Where are the electrons of Gd⁴⁶⁺?

Gd⁴⁶⁺ (argon-like gadolinium) has 18 electrons and a fixed nucleus, with H = Σᵢ(−½∇ᵢ² − 64/rᵢ) + W (continuum, nonrelativistic, atomic units), where W sums 1/rᵢⱼ over 153 pairs. Let n count the electrons within R of the nucleus. Bound ⟨n⟩ in an exact ground state, of energy E, for R = 0.032, 0.14 and 0.33 bohr.

Bounds are rounded outwards (lower ones down, upper ones up). The gap and percentages come from the printed numbers.

The Hartree–Fock determinant [Ne] 3s² 3p⁶ ¹S gives E ≤ −8917. So for any number t, a lower bound L on H + tn gives, in the ground state, t⟨n⟩ ≥ L − E ≥ L + 8917. Smearing the 18 electrons to Gaussians of width s lowers their repulsion, and their difference from a screening charge (charges q shaped like exp(−r²/a²)) has a positive Coulomb energy. Dropping that square gives Onsager's inequality W ≥ Σᵢu(rᵢ) − D, with u(r) = maxₛ[Σq erf(r/√(a² + s²))/r − 1/(√(2π)s)] and D = ΣΣqq′/√(π(a² + a′²)). That leaves independent electrons, whose lowest levels we add up. At t = 0, (q, a) = (1.9, 0.024), (6.4, 0.069), (9.5, 0.2) gives D ≤ 1090.06 (the unrounded sum of self-energies near 60.0, 237, 180 and cross terms near 188, 101, 324). At a few radii, with one term for each Gaussian and the smeared electron's self-energy last, adding the terms as rounded:

r | best s | u(r) | screened charge 64 − ru
0.01 | 0.016 | 71 + 101 + 53 − 25 = 200 | 62.0
0.02 | 0.018 | 62 + 99 + 53 − 22 = 192 | 60.2
0.05 | 0.028 | 35.9 + 84.2 + 52.0 − 14.2 = 157.9 | 56.1
0.1 | 0.045 | 18.9 + 58.5 + 48.4 − 8.9 = 116.9 | 52.3
0.2 | 0.085 | 9.5 + 31.7 + 38.3 − 4.7 = 74.8 | 49.0
0.5 | 0.23 | 3.79 + 12.76 + 18.61 − 1.73 = 33.43 | 47.3

Lower bounds on the filled levels of −½∇² − 64/r + u are 1s² −1860.89, 2s² −388.09, 2p⁶ −377.13, 3s² −152.07, 3p⁶ −147.69, so E ≥ −7951.02 − 1090.06 ≥ −9042. That gap, 125 or 1.4% of the upper bound's size, gets divided by t, so t can't be small, while a large t distorts the atom.

The term tn is a barrier of radius R for t > 0, which bounds the count from below, and a well for t < 0, which bounds it from above. The screening is refitted each time. The table has the best t tried from a round series, and, if that gives information, a smaller and a larger one.

R | t | L | count
0.032 | 300 | −8457 | ≥ 1.5
0.032 | 700 | −7743 | ≥ 1.6
0.032 | 1500 | −6620 | ≥ 1.5
0.032 | −300 | −9672 | ≤ 2.6
0.032 | −700 | −10595 | ≤ 2.4
0.032 | −1500 | −12834 | ≤ 2.7
0.14 | 100 | −8052 | ≥ 8.6
0.14 | 200 | −7125 | ≥ 8.9
0.14 | 500 | −5703 | ≥ 6.4
0.14 | −30 | −9349 | ≤ 14.4
0.14 | −70 | −9802 | ≤ 12.7
0.14 | −150 | −10869 | ≤ 13.1
0.33 | 30 | −8536 | ≥ 12.7
0.33 | 70 | −7912 | ≥ 14.3
0.33 | 150 | −6949 | ≥ 13.1
0.33 | −1000 | −26925 | ≤ 18.1 (no information)

For the barrier of height 700 and radius 0.032, (q, a) = (1.7, 0.026), (6.6, 0.074), (9.6, 0.21) gives D ≤ 1023.80 and, per electron, the lower bounds 1s² −1370.93, 2p⁶ −356.02, 2s² −352.00, 3s² −143.42, 3p⁶ −141.63, so H + tn ≥ −6718.60 − 1023.80 ≥ −7743. Hence ⟨n⟩ ≥ (−7743 + 8917)/700 ≥ 1.6.

For the well of depth 700 and radius 0.032, (q, a) = (2.2, 0.023), (6.3, 0.063), (9.4, 0.19) gives D ≤ 1209.76 and, per electron, the lower bounds 1s² −2406.15, 2p⁶ −415.53, 2s² −410.94, 3p⁶ −157.17, 3s² −156.99, so H + tn ≥ −9384.36 − 1209.76 ≥ −10595. Hence ⟨n⟩ ≤ (−10595 + 8917)/(−700) ≤ 2.4.

Taking the best rows, and that the count lies between 0 and 18:

R | subshells with ⟨r⟩ < R | determinant's count | certified count | enclosed charge 64 − ⟨n⟩
0.032 | 1s | 2.0 | 1.6 to 2.4 | 61.6 to 62.4
0.14 | 1s 2s 2p | 10.1 | 8.9 to 12.7 | 51.3 to 55.1
0.33 | 1s 2s 2p 3s 3p | 17.1 | 14.3 to 18.0 | 46.0 to 49.7

The intervals span 40%, 38% and 22% of the determinant's counts. On average at most 3.7 electrons lie beyond 0.33 bohr.